Tsirelson's bound for a Bell operator with 5 + 4 observables

Hermitian operators Aᵢ on one system and Bⱼ on another all square to 1. Let E₀ be the least mean of H over all such operators and all states. Does the bound for numbers ±1 still hold?
  (a) H = A₁(B₁ + B₂ + B₃ + B₄) + A₂(B₁ + B₂ + B₃ + B₄) + A₃(B₁ − B₃ + B₄) + A₄(B₁ − B₄) + A₅(B₂ − B₃)
  (b) H = A₁(3B₁ + 2B₂ + B₃ + 2B₄) + A₂(3B₁ − 3B₂ + B₃ + B₄) + A₃(B₁ − 3B₃ + B₄) + A₄(3B₁ + 2B₄) + A₅(2B₂ − B₃)
  (c) H = A₁(2B₁ + B₂ + B₃ + B₄) + A₂(B₁ − B₂ + B₃ + B₄) + A₃(B₁ − 2B₃ + B₄) + A₄(B₁ + B₄) + A₅(B₂ + B₃)

Bounds are rounded outwards (lower ones down, upper ones up). Percentages come from the rounded numbers as printed.

(a) Write H = Σ AᵢCᵢ. With numbers ±1, the best A's give −Σ|Cᵢ|, and B₁ = 1 loses nothing. The signs of the B's give Σ|Cᵢ| = 9 for ++++, 7 for +++−, 9 for ++−+, 5 for ++−−, 7 for +−++, 5 for +−+−, 3 for +−−+, 7 for +−−−. So classically H ≥ −9.

For operators, with braces for anticommutators,
  C₁² = 4 + {B₁, B₂} + {B₁, B₃} + {B₁, B₄} + {B₂, B₃} + {B₂, B₄} + {B₃, B₄}
  C₂² = 4 + {B₁, B₂} + {B₁, B₃} + {B₁, B₄} + {B₂, B₃} + {B₂, B₄} + {B₃, B₄}
  C₃² = 3 − {B₁, B₃} + {B₁, B₄} − {B₃, B₄}
  C₄² = 2 − {B₁, B₄}
  C₅² = 2 − {B₂, B₃}
Weights are chosen roughly in proportion to 1/√⟨Cᵢ²⟩ at a numerical minimum of ⟨H⟩. The anticommutators cancel or fit into squares: W = C₁² + C₂² + 2C₃² + 4C₄² + 2C₅² = 26 + 2{B₁, B₂} + 2{B₂, B₄} = 34 − [2(B₁ − B₂)² + 2(B₂ − B₄)²] ≤ 34. As ⟨AᵢCᵢ⟩² ≤ ⟨Cᵢ²⟩, Cauchy–Schwarz gives ⟨H⟩² ≤ (1 + 1 + 1/2 + 1/4 + 1/2)·34 = 221/2, and E₀ ≥ −√442/2 ≥ −10.5119.

In a singlet, spin components along unit vectors a and b have the mean product −a·b, so an Aᵢ along Cᵢ gives minus its length. With Pauli matrices Z and X, take B₁ = Z, B₂ = Z, B₃ = X, B₄ = (4/5)Z + (3/5)X. Then
  C₁ = (14/5)Z + (8/5)X, of length 2√65/5
  C₂ = (14/5)Z + (8/5)X, of length 2√65/5
  C₃ = (9/5)Z − (2/5)X, of length √85/5
  C₄ = (1/5)Z − (3/5)X, of length √10/5
  C₅ = Z − X, of length √2
and ⟨H⟩ = −√2 − √10/5 − 4√65/5 − √85/5 ≤ −10.3403, which breaks the classical bound.

Hence −10.5119 ≤ E₀ ≤ −10.3403, a gap of 13% of the trial state's violation of the classical bound (10.3403 − 9 = 1.3403).

(b) The signs of the B's give Σ|Cᵢ| = 17 for ++++, 9 for +++−, 19 for ++−+, 11 for ++−−, 21 for +−++, 13 for +−+−, 19 for +−−+, 11 for +−−−. So classically H ≥ −21.

For operators,
  C₁² = 18 + 6{B₁, B₂} + 3{B₁, B₃} + 6{B₁, B₄} + 2{B₂, B₃} + 4{B₂, B₄} + 2{B₃, B₄}
  C₂² = 20 − 9{B₁, B₂} + 3{B₁, B₃} + 3{B₁, B₄} − 3{B₂, B₃} − 3{B₂, B₄} + {B₃, B₄}
  C₃² = 11 − 3{B₁, B₃} + {B₁, B₄} − 3{B₃, B₄}
  C₄² = 13 + 6{B₁, B₄}
  C₅² = 5 − 2{B₂, B₃}
Then W = 4C₁² + 3C₂² + 5C₃² + 4C₄² + 6C₅² = 269 − 3{B₁, B₂} + 6{B₁, B₃} + 62{B₁, B₄} − 13{B₂, B₃} + 7{B₂, B₄} − 4{B₃, B₄} = 424 − [(1/12)(−6B₁ + 13B₂ + 12B₃ + 4B₄)² + (1/420)(114B₁ + 35B₂ − 136B₄)² + (4/8155)(−202B₁ + 233B₄)² + (10/233)B₁²] ≤ 424. So ⟨H⟩² ≤ (1/4 + 1/3 + 1/5 + 1/4 + 1/6)·424 = 2544/5, and E₀ ≥ −22.5566.

Take B₁ = Z, B₂ = X, B₃ = −X, B₄ = Z. Then
  C₁ = 5Z + X, of length √26
  C₂ = 4Z − 4X, of length 4√2
  C₃ = 2Z + 3X, of length √13
  C₄ = 5Z, of length 5
  C₅ = 3X, of length 3
and ⟨H⟩ = −8 − 4√2 − √13 − √26 ≤ −22.3614, which breaks the classical bound.

Hence −22.5566 ≤ E₀ ≤ −22.3614, a gap of 14% of the trial state's violation of the classical bound (22.3614 − 21 = 1.3614).

(c) The signs of the B's give Σ|Cᵢ| = 11 for ++++, 7 for +++−, 9 for ++−+, 5 for ++−−, 9 for +−++, 5 for +−+−, 11 for +−−+, 5 for +−−−. So classically H ≥ −11.

For operators,
  C₁² = 7 + 2{B₁, B₂} + 2{B₁, B₃} + 2{B₁, B₄} + {B₂, B₃} + {B₂, B₄} + {B₃, B₄}
  C₂² = 4 − {B₁, B₂} + {B₁, B₃} + {B₁, B₄} − {B₂, B₃} − {B₂, B₄} + {B₃, B₄}
  C₃² = 6 − 2{B₁, B₃} + {B₁, B₄} − 2{B₃, B₄}
  C₄² = 2 + {B₁, B₄}
  C₅² = 2 + {B₂, B₃}
Then W = 2C₁² + 3C₂² + 3C₃² + 3C₄² + 4C₅² = 58 + {B₁, B₂} + {B₁, B₃} + 13{B₁, B₄} + 3{B₂, B₃} − {B₂, B₄} − {B₃, B₄} = 91 − [(1/3)(−B₁ + 3B₂ − 3B₃ + B₄)² + (−2B₁ + B₃ + 2B₄)² + (26/3)(B₁ − B₄)²] ≤ 91. So ⟨H⟩² ≤ (1/2 + 1/3 + 1/3 + 1/3 + 1/4)·91 = 637/4, and E₀ ≥ −7√13/2 ≥ −12.6195.

Take B₁ = Z, B₂ = X, B₃ = X, B₄ = Z. Then
  C₁ = 3Z + 2X, of length √13
  C₂ = 2Z, of length 2
  C₃ = 2Z − 2X, of length 2√2
  C₄ = 2Z, of length 2
  C₅ = 2X, of length 2
and ⟨H⟩ = −6 − 2√2 − √13 ≤ −12.4339, which breaks the classical bound.

Hence −12.6195 ≤ E₀ ≤ −12.4339, a gap of 13% of the trial state's violation of the classical bound (12.4339 − 11 = 1.4339).